Low levels of a sum of two powers, bounded by tangent power laws

In the continuum in three dimensions, H = −∇² + V(r) (ħ = 1, mass ½), with V(r) = r² + 15r^(3/2). A level (n,ℓ) has n radial nodes and angular momentum ℓ. Bound (0,0), (0,1), (0,2), (1,1), (0,3), (1,2), (0,4), (2,1) and (3,0), with errors relative to each level's kinetic energy.

Bounds are rounded outwards (lower ones down, upper ones up). Errors and gaps come from the printed numbers.

Here V′ = 22.5√r + 2r is positive, and V″ = 11.25/√r + 2. If V is a convex function of h(r), each tangent c + a h lies below V and bounds every level from below, by min–max. Concavity gives upper bounds. Any contact radius t is valid. The tables round the best t, and give the tangent's a and c, the level in the potential a h, and the bound that results. Errors are measured from the middle of the node count's intervals, in the last table.

For h = −1/r, rV″ + 2V′ = 56.25√r + 6r is positive, so V is convex in h. Then a = 22.5t^(5/2) + 2t³ and c = 37.5t^(3/2) + 3t². The Coulomb levels give E ≥ c − 0.25a²/N², with N = n + ℓ + 1. This is best where t³V′ = 22.5t^(7/2) + 2t⁴ equals 2N².
level | N | t | a | c | level of a h | lower | error
(0,0) | 1 | 0.49 | 4.017 | 13.583 | −4.034 | 9.54 | 63%
(0,1) | 2 | 0.73 | 11.0225 | 24.988 | −7.593 | 17.39 | 37%
(0,2) | 3 | 0.92 | 19.824 | 35.63 | −10.92 | 24.7 | 26%
(1,1) | 3 | 0.92 | 19.824 | 35.63 | −10.92 | 24.7 | 64%
(0,3) | 4 | 1.08 | 29.79 | 45.59 | −13.87 | 31.7 | 20%
(1,2) | 4 | 1.08 | 29.79 | 45.59 | −13.87 | 31.7 | 51%
(0,4) | 5 | 1.22 | 40.622 | 54.998 | −16.501 | 38.4 | 17%
(2,1) | 4 | 1.08 | 29.79 | 45.59 | −13.87 | 31.7 | 74%
(3,0) | 4 | 1.08 | 29.79 | 45.59 | −13.87 | 31.7 | 92%

For h = r², rV″ − V′ = −11.25√r is negative, so V is concave in h. Then a = 11.25/√t + 1 and c = 3.75t^(3/2). The oscillator gives E ≤ c + M√a, with M = 4n + 2ℓ + 3. This is best where t³V′ = 22.5t^(7/2) + 2t⁴ equals 0.5M².
level | M | t | a | c | level of a h | upper | error
(0,0) | 3 | 0.62 | 15.288 | 1.831 | 11.730 | 13.57 | 7.7%
(0,1) | 5 | 0.83 | 13.3485 | 2.836 | 18.268 | 21.11 | 4.7%
(0,2) | 7 | 1 | 12.250 | 3.750 | 24.500 | 28.25 | 3.3%
(1,1) | 9 | 1.15 | 11.4907 | 4.625 | 30.508 | 35.14 | 6.8%
(0,3) | 9 | 1.15 | 11.4907 | 4.625 | 30.508 | 35.14 | 2.6%
(1,2) | 11 | 1.29 | 10.91 | 5.49 | 36.33 | 41.9 | 6.2%
(0,4) | 11 | 1.29 | 10.905 | 5.494 | 36.325 | 41.82 | 2.1%
(2,1) | 13 | 1.42 | 10.441 | 6.35 | 42.01 | 48.4 | 7.5%
(3,0) | 15 | 1.54 | 10.066 | 7.17 | 47.59 | 54.8 | 8.1%

For h = r^(3/2), rV″ − V′/2 = r is positive, so V is convex in h. Then a = 15 + 4√t/3 and c = −t²/3. By scaling, E ≥ c + ε a^(4/7), where ε is a node-count bound for −∇² + r^(3/2).
level | ε | t | a | c | level of a h | lower | error
(0,0) | 2.708 | 0.61 | 16.0414 | −0.1240 | 13.2239 | 13.099 | 0.57%
(0,1) | 4.2508 | 0.82 | 16.2074 | −0.2241 | 20.8802 | 20.656 | 0.39%
(0,2) | 5.7051 | 0.99 | 16.3266 | −0.3267 | 28.1415 | 27.814 | 0.31%
(1,1) | 6.966 | 1.13 | 16.4174 | −0.4256 | 34.4701 | 34.044 | 0.64%
(0,3) | 7.1 | 1.14 | 16.4236 | −0.4332 | 35.1408 | 34.707 | 0.26%
(1,2) | 8.3107 | 1.27 | 16.5026 | −0.538 | 41.246 | 40.70 | 0.62%
(0,4) | 8.4506 | 1.28 | 16.5085 | −0.5461 | 41.9489 | 41.402 | 0.23%
(2,1) | 9.5209 | 1.39 | 16.572 | −0.644 | 47.366 | 46.72 | 0.77%
(3,0) | 10.731 | 1.5 | 16.633 | −0.750 | 53.498 | 52.74 | 0.90%

A validated node count gives the true levels. They are shown with the gap between the best bounds above and the uncertified kinetic energy and mean radius:
level | E between | envelope gap | ⟨T⟩ | ⟨r⟩
(0,0) | 13.1314 and 13.1315 | 8.3% | 5.68 | 0.578
(0,1) | 20.6907 and 20.6908 | 5.1% | 8.97 | 0.793
(0,2) | 27.8517 and 27.8518 | 3.6% | 12.1 | 0.970
(1,1) | 34.1393 and 34.1394 | 7.4% | 14.8 | 1.08
(0,3) | 34.7461 and 34.7462 | 2.9% | 15.1 | 1.13
(1,2) | 40.810 and 40.811 | 6.8% | 17.7 | 1.22
(0,4) | 41.4425 and 41.4426 | 2.3% | 18.0 | 1.27
(2,1) | 46.876 and 46.877 | 8.2% | 20.4 | 1.32
(3,0) | 52.947 and 52.948 | 9.0% | 23.0 | 1.41

Of the eight steps between these levels in order of energy, the envelopes prove (0,0) < (0,1), (0,1) < (0,2), (0,2) < (1,1), (0,3) < (1,2), (0,4) < (2,1) and (2,1) < (3,0). Convexity in −1/r itself (Baumgartner–Grosse–Martin) puts (1,1) above (0,2), (1,2) above (0,3), (2,1) above (1,2) and (3,0) above (2,1), in fact by 6.3, 6.1, 6.1 and 6.1. Concavity in r² puts (1,1) below (0,3) and (1,2) below (0,4), in fact by 0.61 and 0.63.